Spin conditions in density-matrix bounds: AlH⁻, (5e, 5o)

The bond length is set to 1.62 Å. H is the Coulomb Hamiltonian of 5 electrons in the 5 natural orbitals of a CASSCF/cc-pVDZ solution, averaged equally over ⁴A₂ and ²B₂, with 5 inner orbitals (3 a₁, 1 b₁, 1 b₂) kept full. This finite model is defined by its integrals in double precision, and its lower bounds say nothing about the continuum.

Orbitals (C2v labels; main atomic weights):
1 (a₁): σ; H 1s 54%, Al 3s 32%
2 (a₁): σ on Al; Al 3s 56%, Al 3p 35%
3 (b₂), 4 (b₁): Al 3pπ
5 (a₁): σ*; Al 3p 45%, H 1s 37%

The determinant Φ with occupations |21110⟩ and unpaired spins up lies at −242.4146 hartree. E is H's lowest quartet eigenvalue, in millihartree (mEh) from there, and −E will be called the correlation energy. How much does each way of imposing the spin tighten the lower bound, and can the bounds order the quartet and the doublet of this H?

Energy bounds are rounded outwards (lower ones down, upper ones up). The gaps and percentages that follow come from the printed numbers, and are rounded up where marked ≤.

⟨H⟩ is linear in the one- and two-electron density matrices (the moments), so its minimum under conditions that every state obeys is a lower bound, here certified in interval arithmetic. The minimizing moments are called the optimum. With annihilators a, occupations n = a†a and their total N, ⟨B†B⟩ ≥ 0 for any linear combination B of monomials aa (D), a†a† (Q) or a†a (G). For aaa (T1) or a†aa (T2), the three-electron terms cancel in ⟨B†B + BB†⟩ ≥ 0. T2′ is ⟨B†B + CC†⟩ ≥ 0, where C is of type a†aa and B adds single annihilators to it.

Full CI (10 ⁴A₂ functions) gives a state Ψ with the leading weights |21110⟩ 0.984, |01112⟩ 0.0072, |02111⟩ 0.0036, |11111⟩ 0.0034, |10112⟩ 0.0013 and occupations 1.974, 1.002, 1.000, 1.000, 0.024. Ψ proves E ≤ −15.616 and is numerically exact, so a lower bound's gap to that is its own slack. The lowest doublet (²B₂, led by |22100⟩ 0.951, |20120⟩ 0.033) is at most −39.829 and the lowest sextet (⁶A₂, led by |11111⟩ 1.00) is at most 442.7.

With only ⟨X(N − 5)⟩ = 0, for X = 1 or a†a, every spin is admitted, so the doublet caps the bound at −39.829. ⟨X(S_z − 3/2)⟩ = 0 admits every S ≥ 3/2. ⟨S²⟩ = 15/4 on spin-averaged moments admits mixtures, such as 5/8 doublet and 3/8 sextet (5/8×3/4 + 3/8×35/4 = 15/4). Those trial states give 5/8×(−39.829) + 3/8×442.7 ≈ 141.1, which is above E, so this mixture does no harm. One can also fix ⟨S²⟩ together with any S_z of the quartet. In the top component, S_z = 3/2, which is Ψ's and has 4 ↑ and 1 ↓ electrons, ⟨S₋S₊⟩ = 15/4 − 3/2×5/2 = 0, so ⟨XS₊⟩ = 0 as well.

Lower bounds on E, with gaps over the correlation energy:
imposed | moments | DQG | DQG+T1 | DQG+T1+T2′ | seconds | ⟨S²⟩ at DQG
no spin | 76 | −46.4 (197%) | −41.5 (166%) | −40.0 (156%) | 0.03/0.04/0.1 | 0.91
S², averaged | 76 | −18.46 (18%) | −15.838 (1.4%) | −15.625 (0.058%) | 0.03/0.05/0.1 | 3.75
S_z = 3/2 alone | 165 | −15.617 (≤ 0.0065%) | −15.617 (≤ 0.0065%) | −15.617 (≤ 0.0065%) | 0.05/0.07/0.2 | 3.75
S², S_z = 1/2 | 165 | −17.63 (13%) | −15.686 (0.45%) | −15.618 (≤ 0.013%) | 0.05/0.08/0.3 | 3.75
S², S_z = 3/2, S₊ | 165 | −15.617 (≤ 0.0065%) | −15.617 (≤ 0.0065%) | −15.617 (≤ 0.0065%) | 0.05/0.07/0.2 | 3.75

The top component closes 99.96% of the averaged DQG gap. In a true quartet, the projection theorem gives that component's n↑, n↓ = n/2 ± 2/5 ⟨s·S⟩ for an orbital with occupation n and spin s. At the DQG optima (uncertified):
orbital | n↑, n↓ in Ψ | top component | averaged n | averaged ⟨s·S⟩ | implied n↑, n↓
1 | 0.989, 0.985 | 0.989, 0.985 | 1.966 | 0.016 | 0.989, 0.977
2 | 0.996, 0.006 | 0.996, 0.006 | 1.015 | 1.223 | 0.997, 0.018
3 | 0.999, 0.001 | 0.999, 0.001 | 1.000 | 1.255 | 1.002, −0.002
4 | 1.000, 0.000 | 1.000, 0.000 | 0.988 | 1.246 | 0.992, −0.004
5 | 0.016, 0.009 | 0.016, 0.009 | 0.031 | 0.010 | 0.020, 0.012
No quartet has n₃↑ = 1.002, n₃↓ = −0.002 or n₄↓ = −0.004.

With averaged moments, the DQG optimum violates T1, for example on orbitals 1 [σ], 4 [Al 3pπ] and 5 [σ*]. For B = a₅↑a₄↓a₁↑ (braces are anticommutators), {B†, B} = n₁↑n₄↓n₅↑ + (1−n₁↑)(1−n₄↓)(1−n₅↑) = 1 − n₁↑ − n₄↓ − n₅↑ + n₁↑n₄↓ + n₁↑n₅↑ + n₄↓n₅↑ has the mean 0.002 in the averaged Ψ, but −0.003 in that optimum.

With averaged moments, the DQG optimum violates T2, for example on orbitals 4 [Al 3pπ] and 5 [σ*]. For B = a†₅↓a₅↑a₄↓, {B†, B} = n₄↓n₅↑(1−n₅↓) + (1−n₄↓)(1−n₅↑)n₅↓ = n₅↓ + n₄↓n₅↑ − n₄↓n₅↓ − n₅↑n₅↓ has the mean 0.003 in the averaged Ψ, but −0.004 in that optimum.

The doublet is bounded with averaged moments and ⟨S²⟩ = 3/4. With the top component's bounds and the two trial energies, that encloses its height above the quartet.
conditions | doublet ≥ | at least | at most
DQG | −45.22 | −45.22 − (−15.616) = −29.604 | −39.829 − (−15.617) = −24.212
DQG+T1 | −41.318 | −41.318 − (−15.616) = −25.702 | −39.829 − (−15.617) = −24.212
DQG+T1+T2′ | −39.888 | −39.888 − (−15.616) = −24.272 | −39.829 − (−15.617) = −24.212
DQG proves that the doublet is the lower of the two in these orbitals, and the last rung pins the splitting to a width of 0.060, or 0.25% of the trial energies' difference.